Density-matrix bounds for HBS as the B–H bond stretches, (10e, 9o)

The model geometry is linear, with these bond lengths in Å: B–S 1.61; B–H 1.19. From there B–H is set to r = 1, 1.19, 1.4, 1.7, 2, 2.4 and 3 Å, the pieces moving rigidly. At each point H is the Coulomb Hamiltonian of 10 electrons in the 9 natural orbitals of a ¹A₁ CASSCF/cc-pVDZ solution, with 6 inner orbitals (4 a₁, 1 b₁, 1 b₂) kept full. This finite model is defined by its integrals in double precision, and its lower bounds say nothing about the continuum.

Orbitals at 1.19 Å (C2v labels; main atomic weights):
1 (a₁): mainly s (σ); S 3s 78%, B 2p 12%
2 (a₁): σ(B–H); H 1s 47%, B 2p 30%
3 (a₁): σ(B–S); S 3p 68%, B 2s 14%
4 (b₁), 5 (b₂): π(B–S); S 3p 73%, B 2p 26%
6 (b₁), 7 (b₂): π*(B–S); B 2p 65%, S 3p 25%, non-valence 10%
8 (a₁): σ*(B–S, B–H); B 2s 43%, S 3p 23%, non-valence 12%
9 (a₁): σ*(B–H); H 1s 40%, B 2p 34%, non-valence 11%

E(r) is H's lowest singlet eigenvalue, in millihartree (mEh) from −422.813 hartree. The correlation energy will mean its depth below the restricted Hartree–Fock solution of H that is reached from Φ, the closed-shell determinant of these orbitals with most weight in that state. How do the lower bounds hold up along this path, and do MP2 or coupled cluster fall below them?

Energy bounds are rounded outwards (lower ones down, upper ones up), and MP2, CCSD and CCSD(T) energies towards E. The bounds' gaps, and the percentages that follow, come from the printed numbers.

⟨H⟩ is linear in the one- and two-electron density matrices (the moments), so its minimum under conditions that every state obeys is a lower bound, here certified in interval arithmetic. The minimizing moments are called the optimum. With annihilators a, occupations n = a†a and their total N, ⟨B†B⟩ ≥ 0 for any linear combination B of monomials aa (D), a†a† (Q) or a†a (G). For aaa (T1) or a†aa (T2), the three-electron terms cancel in ⟨B†B + BB†⟩ ≥ 0. The moments are spin-invariant, and obey the sum rules ⟨X(N − 10)⟩ = ⟨XS_z⟩ = 0 for X = 1 or a†a.

Full CI gives the trial state Ψ (¹A₁), which is numerically exact, so the gaps below are the lower bounds' own slack.
r | natural occupations | weight of Φ | correlation energy | E ≤
1 Å | 2.00 1.99 1.97 1.95 1.95 0.05 0.05 0.03 0.01 | 0.93 | 90.4 | −68.688
1.19 Å | 2.00 1.98 1.97 1.96 1.96 0.05 0.05 0.03 0.02 | 0.93 | 94.4 | −94.784
1.4 Å | 2.00 1.97 1.96 1.95 1.95 0.05 0.05 0.04 0.02 | 0.92 | 101 | −81.611
1.7 Å | 2.00 1.97 1.95 1.95 1.92 0.08 0.05 0.05 0.02 | 0.90 | 112 | −41.028
2 Å | 2.00 1.97 1.95 1.95 1.85 0.15 0.05 0.05 0.02 | 0.86 | 128 | −1.551
2.4 Å | 2.00 1.97 1.95 1.95 1.68 0.33 0.06 0.06 0.02 | 0.78 | 157 | 35.011
3 Å | 2.00 1.97 1.95 1.95 1.37 0.64 0.06 0.06 0.02 | 0.63 | 211 | 57.917

Lower bounds, with each gap as a share of the correlation energy:
r | DQ | DQG | DQG+T1 | DQG+T1+T2
1 Å | −506 (484%) | −82.38 (15%) | −74.45 (6.4%) | −69.170 (0.53%)
1.19 Å | −574 (508%) | −108.96 (15%) | −100.53 (6.1%) | −95.283 (0.53%)
1.4 Å | −612 (525%) | −96.45 (15%) | −87.58 (5.9%) | −82.161 (0.54%)
1.7 Å | −661 (554%) | −56.68 (14%) | −47.62 (5.9%) | −41.703 (0.60%)
2 Å | −715 (557%) | −18.35 (13%) | −9.01 (5.8%) | −2.384 (0.65%)
2.4 Å | −757 (504%) | 16.30 (12%) | 26.49 (5.4%) | 33.971 (0.66%)
3 Å | −785 (399%) | 37.7 (9.6%) | 48.59 (4.4%) | 56.639 (0.61%)
mean seconds | 0.2 | 0.3 | 0.6 | 4.6

Next is the DQG optimum, uncertified. An eigenvalue is the least value of a condition's mean square over B with coefficients of norm 1 (– if above −10⁻⁵).
r | DQG gap | largest difference from Ψ's occupations | T1 eigenvalue | T2 eigenvalue | gap closed by T1
1 Å | 13.692 | 0.010 | −0.0076 | −0.012 | 58%
1.19 Å | 14.176 | 0.011 | −0.0084 | −0.013 | 59%
1.4 Å | 14.839 | 0.012 | −0.0098 | −0.015 | 60%
1.7 Å | 15.652 | 0.014 | −0.012 | −0.018 | 58%
2 Å | 16.799 | 0.016 | −0.013 | −0.020 | 56%
2.4 Å | 18.711 | 0.027 | −0.015 | −0.021 | 54%
3 Å | 20.217 | 0.023 | −0.019 | −0.024 | 54%

At 1.19 Å, Ψ has the leading weights |222220000⟩ 0.930, |222111100⟩ 0.013, |222022000⟩ 0.0093 (digits are occupations of that point's natural orbitals, in order). The DQG optimum violates T1, for example on orbitals 2 [σ(B–H)], 3 [σ(B–S)], 8 [σ*(B–S, B–H)] and 9 [σ*(B–H)]. Take B₁ = a₉↑a₈↑a₃↑ and B₂ = a₉↑a₈↑a₂↑ (braces are anticommutators).
rounded mean of | Ψ | DQG
{B₁†, B₁} = n₃↑n₈↑n₉↑ + (1−n₃↑)(1−n₈↑)(1−n₉↑) = 1 − n₃↑ − n₈↑ − n₉↑ + n₃↑n₈↑ + n₃↑n₉↑ + n₈↑n₉↑ | 0.0046 | 0.0015
{B₂†, B₂} = n₂↑n₈↑n₉↑ + (1−n₂↑)(1−n₈↑)(1−n₉↑) | 0.0009 | 0.0001
{B₁†, B₂} = [n₈↑n₉↑ − (1−n₈↑)(1−n₉↑)]a†₃↑a₂↑ = −(1 − n₈↑ − n₉↑)a†₃↑a₂↑ | 0.0014 | 0.0026
In the last column the cross term's size exceeds the Cauchy–Schwarz limit √(0.0015×0.0001) = 0.0004. For B = B₁ − B₂, ⟨B†B + BB†⟩ = 0.0015 + 0.0001 − 2×0.0026 = −0.0036, against 0.0027 in Ψ. Alone, this 2×2 block gives E ≥ −108.79, closing 1.2% of the gap.

That optimum also violates T2, for example on orbitals 4, 5 [π(B–S)] and 6 [π*(B–S)]. Take B₁ = a†₅↓a₅↑a₄↑ and B₂ = a†₆↓a₆↑a₄↑.
rounded mean of | Ψ | DQG
{B₁†, B₁} = n₄↑n₅↑(1−n₅↓) + (1−n₄↑)(1−n₅↑)n₅↓ = n₅↓ + n₄↑n₅↑ − n₄↑n₅↓ − n₅↑n₅↓ | 0.0085 | 0.0063
{B₂†, B₂} = n₄↑n₆↑(1−n₆↓) + (1−n₄↑)(1−n₆↑)n₆↓ | 0.0020 | 0.0014
{B₁†, B₂} = [n₄↑ + (1−n₄↑)]a†₅↑a†₆↓a₆↑a₅↓ = a†₅↑a†₆↓a₆↑a₅↓ | 0.0020 | 0.0044
In the last column the cross term's size exceeds the Cauchy–Schwarz limit √(0.0063×0.0014) = 0.0030. For B = B₁ − 2B₂, ⟨B†B + BB†⟩ = 0.0063 + 4×0.0014 − 4×0.0044 = −0.0057, against 0.0085 in Ψ. Alone, this 2×2 block gains next to nothing.

At 3 Å, where the DQG gap is largest in mEh, Ψ has the leading weights |222220000⟩ 0.632, |222202000⟩ 0.291, |221120110⟩ 0.0097. The DQG optimum violates T2, for example on orbitals 3 [π(B–S)], 5 [σ(B–H)] and 6 [σ*(B–H)]. For B = a†₃↓a₆↑a₅↑, {B†, B} = (1−n₃↓)n₅↑n₆↑ + n₃↓(1−n₅↑)(1−n₆↑) = n₃↓ − n₃↓n₅↑ − n₃↓n₆↑ + n₅↑n₆↑ has the mean 0.004 in Ψ, but −0.007 in that optimum. Alone, this inequality gives E ≥ 37.96, closing 1.3% of the gap.

That optimum also violates T1, for example on orbitals 5 [σ(B–H)] and 6 [σ*(B–H)]. For B = a₆↓a₆↑a₅↑, {B†, B} = n₅↑n₆↑n₆↓ + (1−n₅↑)(1−n₆↑)(1−n₆↓) = 1 − n₅↑ − n₆↑ − n₆↓ + n₅↑n₆↑ + n₅↑n₆↓ + n₆↑n₆↓ has the mean 0.002 in Ψ, but −0.006 in that optimum. Alone, this inequality gains next to nothing.

MP2, CCSD (iterated from the CISD amplitudes) and CCSD(T) are floating-point values for the same H, on the restricted Hartree–Fock solution that Φ relaxes to. A ? means that the printed bounds do not decide. Unmarked values lie above E.
r | HOMO–LUMO gap (hartree) | MP2 | CCSD | CCSD(T)
1 Å | 0.61 | −57.6 | −66.72 | −68.11
1.19 Å | 0.61 | −82.4 | −92.80 | −94.20
1.4 Å | 0.61 | −66.8 | −79.5 | −81.00
1.7 Å | 0.60 | −20.9 | −38.6 | −40.36
2 Å | 0.50 | 26.7 | 1.4 | −0.83
2.4 Å | 0.40 | 78.7 | 38.8 | 35.62
3 Å | 0.27 | 124.7 | 63.1 | 57.23 ?
None of the values shown falls below a lower bound.

One point's lower bound and another's upper bound enclose E(3 Å) − E(1.19 Å), which the trial energies put at 152.701.
conditions | at least | at most | width over that
DQG | 37.7 − (−94.784) = 132.484 | 57.917 − (−108.96) = 166.877 | 23%
DQG+T1 | 48.59 − (−94.784) = 143.374 | 57.917 − (−100.53) = 158.447 | 9.9%
DQG+T1+T2 | 56.639 − (−94.784) = 151.423 | 57.917 − (−95.283) = 153.2 | 1.2%
DQG+T1 proves that 1.19 Å is the lowest of these points in this orbital space, whereas DQG cannot rule out 1.4 Å.